A lower bound worked in full for HCSe, (3e, 3o)

The model geometry is Cs, with these bond lengths in Å: C–Se 1.70; C–H 1.10. Angle: H–C–Se 132°. H is the Coulomb Hamiltonian of 3 electrons in the 3 natural orbitals of a ²A′ CASSCF/cc-pVDZ solution, with 19 inner orbitals (15 a′, 4 a″) kept full.

Orbitals (Cs labels; main atomic weights):
1 (a″): π(C–Se); Se 4p 58%, C 2p 41%
2 (a′): in-plane π*(C–Se); C 2p 69%, Se 4p 14%
3 (a″): π*(C–Se); C 2p 58%, Se 4p 41%

With E_pq = Σ_σ a†_pσ a_qσ, and leaving out the constant energy of the nuclei and inner orbitals, H = Σ h_pq E_pq + ½ Σ (pq|rs)(E_pq E_rs − δ_qr E_ps). The integrals below, rounded to whole millihartrees (mEh), define this finite model, whose lower bounds say nothing about the continuum. Those not related to them by permutation symmetry are zero.
h₁₁ = −1128, h₂₂ = −1088, h₃₃ = −953, h₁₃ = −98
(11|11) = 387, (22|22) = 514, (33|33) = 411, (11|22) = 349, (11|33) = 384, (22|33) = 390
(12|12) = 13, (13|13) = 118, (23|23) = 24
(11|13) = 15, (12|23) = 13, (13|22) = 102, (13|33) = 48

Enclose its lowest doublet energy E by a trial state and a certificate short enough to check.

Energy bounds are rounded outwards (lower ones down, upper ones up), and floors on eigenvalues and the certificate's constant are rounded down. Gaps come from the printed energies.

The determinant Φ with occupations |210⟩ has E₀ = 2h₁₁ + h₂₂ + (11|11) + 2(11|22) − (12|12) = −2272. These orthogonal functions have its spin:
E₃₁²Φ/2, with coupling to Φ (13|13) = 118, lies −2h₁₁ + 2h₃₃ − (11|11) + (33|33) − 2(11|22) + 2(22|33) + (12|12) − (23|23) = 445 above it
E₃₂E₂₁Φ, with squared norm 2 and coupling to Φ h₁₃ + (11|13) + (12|23) + (13|22) = 32
On Φ and these, H − E₀ has the lower triangle [0; 118, 445; 32, 26, 369]. The coefficients 1, −0.24, −0.06 give E ≤ −2272 − 32.7708/1.0648 ≤ −2302.77. Full CI, which is numerically exact, gives E ≤ −2303.710, so the correlation energy E₀ − E is 31.710 mEh.

On 3 electrons, H is a sum over pairs of K = (h + h′)/2 + v, where h and h′ act on the pair's two electrons and v is their repulsion. A doublet has on average 1.5 singlet and 1.5 triplet pairs. Each costs at least K's lowest eigenvalue for its spin (the D condition). The normalized pair 11 has 2×(−1128)/2 + 387 = −741.0, and 12 has (−1128 − 1088)/2 + 349 ± 13. Here are K's blocks, as rounded lower triangles, each with a floor on its eigenvalues that was proved by exact elimination.
Singlet 11, 13, 22, 33: [−741.0; −48.1, −538.5; 13.0, 18.4, −574.0; 118.0, −1.4, 24.0, −542.0] ≥ −803.1
Singlet 12, 23: [−746.0; 66.0, −606.5] ≥ −772.3
Triplet 12, 23: [−772.0; −40.0, −654.5] ≥ −784.4
Triplet 13: −774.5
So E ≥ −1.5×803.1 − 1.5×784.4 ≥ −2381.3, a gap of 245% of the correlation energy.

Holes give the Q condition. The full shell has the Fock elements F₁₁ = −1128 + 387 + 2×349 − 13 + 2×384 − 118 = 594, F₂₂ = −1088 + 514 + 2×349 − 13 + 2×390 − 24 = 867, F₃₃ = −953 + 411 + 2×384 − 118 + 2×390 − 24 = 864 and F₁₃ = 156, and the energy tr(h + F) = −844. Its 3 holes have −F for h and the same repulsion, and form 1.5 singlet and 1.5 triplet pairs.
Singlet 11, 13, 22, 33: [−207.0; −89.1, −227.0; 13.0, 18.4, −353.0; 118.0, −42.4, 24.0, −453.0] ≥ −502.9
Singlet 12, 23: [−368.5; 37.0, −451.5] ≥ −465.6
Triplet 12, 23: [−394.5; −11.0, −499.5] ≥ −500.7
Triplet 13: −463.0
So E ≥ −844 − 1.5×502.9 − 1.5×500.7 = −2349.4, a gap of 144%.

Subtracting squares first does better. Let γ_pq = ⟨E_pq⟩ and Γ_pq,rs = Σ_στ ⟨a†_pσ a†_qτ a_sτ a_rσ⟩ = Γ_qp,sr = Γ_rs,pq in a real state, so that ⟨H⟩ = Σ h_pq γ_pq + ½ Σ (pr|qs) Γ_pq,rs. ‖B‖² is ⟨B†B⟩ summed over any spin components, P†_pq = a†_p↑a†_q↓ + a†_q↑a†_p↓ (one term if p = q), and σ_pq = a†_p σ a_q with Pauli's matrices.
s₁ = ‖P†₁₃ − 0.78P†₁₁ − 0.2P†₃₃‖² = 2.6484 − 1.6084γ₁₁ − 1.04γ₃₃ + 1.96γ₁₃ + 0.3042Γ₁₁,₁₁ + Γ₁₃,₁₃ + Γ₁₃,₃₁ + 0.02Γ₃₃,₃₃ − 1.56Γ₁₁,₁₃ + 0.156Γ₁₁,₃₃ − 0.4Γ₁₃,₃₃
s₂ = ‖σ₁₃ − 0.25σ₃₁ − 0.11σ₂₂‖² = 0.1875γ₁₁ + 0.0363γ₂₂ + 3γ₃₃ − 2.125Γ₁₃,₁₃ − 1.0625Γ₁₃,₃₁ − 0.0363Γ₂₂,₂₂ + 1.5Γ₁₁,₃₃ + 0.33Γ₁₂,₂₃ + 0.165Γ₁₂,₃₂
s₃ = ‖P†₂₂ + 0.16P†₁₁‖² = 1.0256 − 0.0256γ₁₁ − γ₂₂ + 0.0128Γ₁₁,₁₁ + 0.5Γ₂₂,₂₂ + 0.16Γ₁₁,₂₂

In ⟨H⟩ − 92.5s₁ − 64.5s₂ − 32.1s₃, these coefficients change:
constant: −2.6484×92.5 − 1.0256×32.1 ≥ −277.9
γ₁₁: −1128 + 1.6084×92.5 − 0.1875×64.5 + 0.0256×32.1 ≈ −990.49
γ₂₂: −1088 − 0.0363×64.5 + 32.1 ≈ −1058.24
γ₃₃: −953 + 1.04×92.5 − 3×64.5 = −1050.3
γ₁₃: −196 − 1.96×92.5 = −377.3
Γ₁₁,₁₁: 193.5 − 0.3042×92.5 − 0.0128×32.1 ≈ 164.95
Γ₁₃,₁₃: 384 − 92.5 + 2.125×64.5 ≈ 428.56
Γ₁₃,₃₁: 118 − 92.5 + 1.0625×64.5 ≈ 94.03
Γ₂₂,₂₂: 257 + 0.0363×64.5 − 0.5×32.1 ≈ 243.29
Γ₃₃,₃₃: 205.5 − 0.02×92.5 = 203.65
Γ₁₁,₁₃: 30 + 1.56×92.5 = 174.3
Γ₁₁,₂₂: 13 − 0.16×32.1 ≈ 7.86
Γ₁₁,₃₃: 118 − 0.156×92.5 − 1.5×64.5 = 6.82
Γ₁₂,₂₃: 26 − 0.33×64.5 ≈ 4.72
Γ₁₂,₃₂: 204 − 0.165×64.5 ≈ 193.36
Γ₁₃,₃₃: 96 + 0.4×92.5 = 133
Sharing each, unrounded, among its equal moments gives new integrals, and a new K.
Singlet 11, 13, 22, 33: [−660.59; −10.15, −497.80; 7.86, 18.38, −571.66; 6.82, −39.35, 24.00, −643.00] ≥ −663.34
Singlet 12, 23: [−662.37; 4.71, −640.27] ≥ −663.34
Triplet 12, 23: [−688.37; 0.00, −688.27] ≥ −688.37
Triplet 13: at least −685.87
So E ≥ −277.9 − 1.5×663.34 − 1.5×688.37 ≥ −2305.47, a gap of 5.6%, and with the short trial state −2305.47 ≤ E ≤ −2302.77.

What each square buys, with the weights optimized afresh each time:
square | E ≥ with those up to it | E ≥ with all but it
s₁ | −2331.5 | −2373.7
s₂ | −2313.6 | −2331.5
s₃ | −2305.5 | −2313.6

A semidefinite program over all squares of aa, a†a† and a†a (DQG) certifies −2304.699 (a gap of 3.1%, in 0.05 s). Adding T1 and T2′, the sums of two squares of cubic operators whose three-electron terms cancel, gives −2303.711 (exact but for rounding).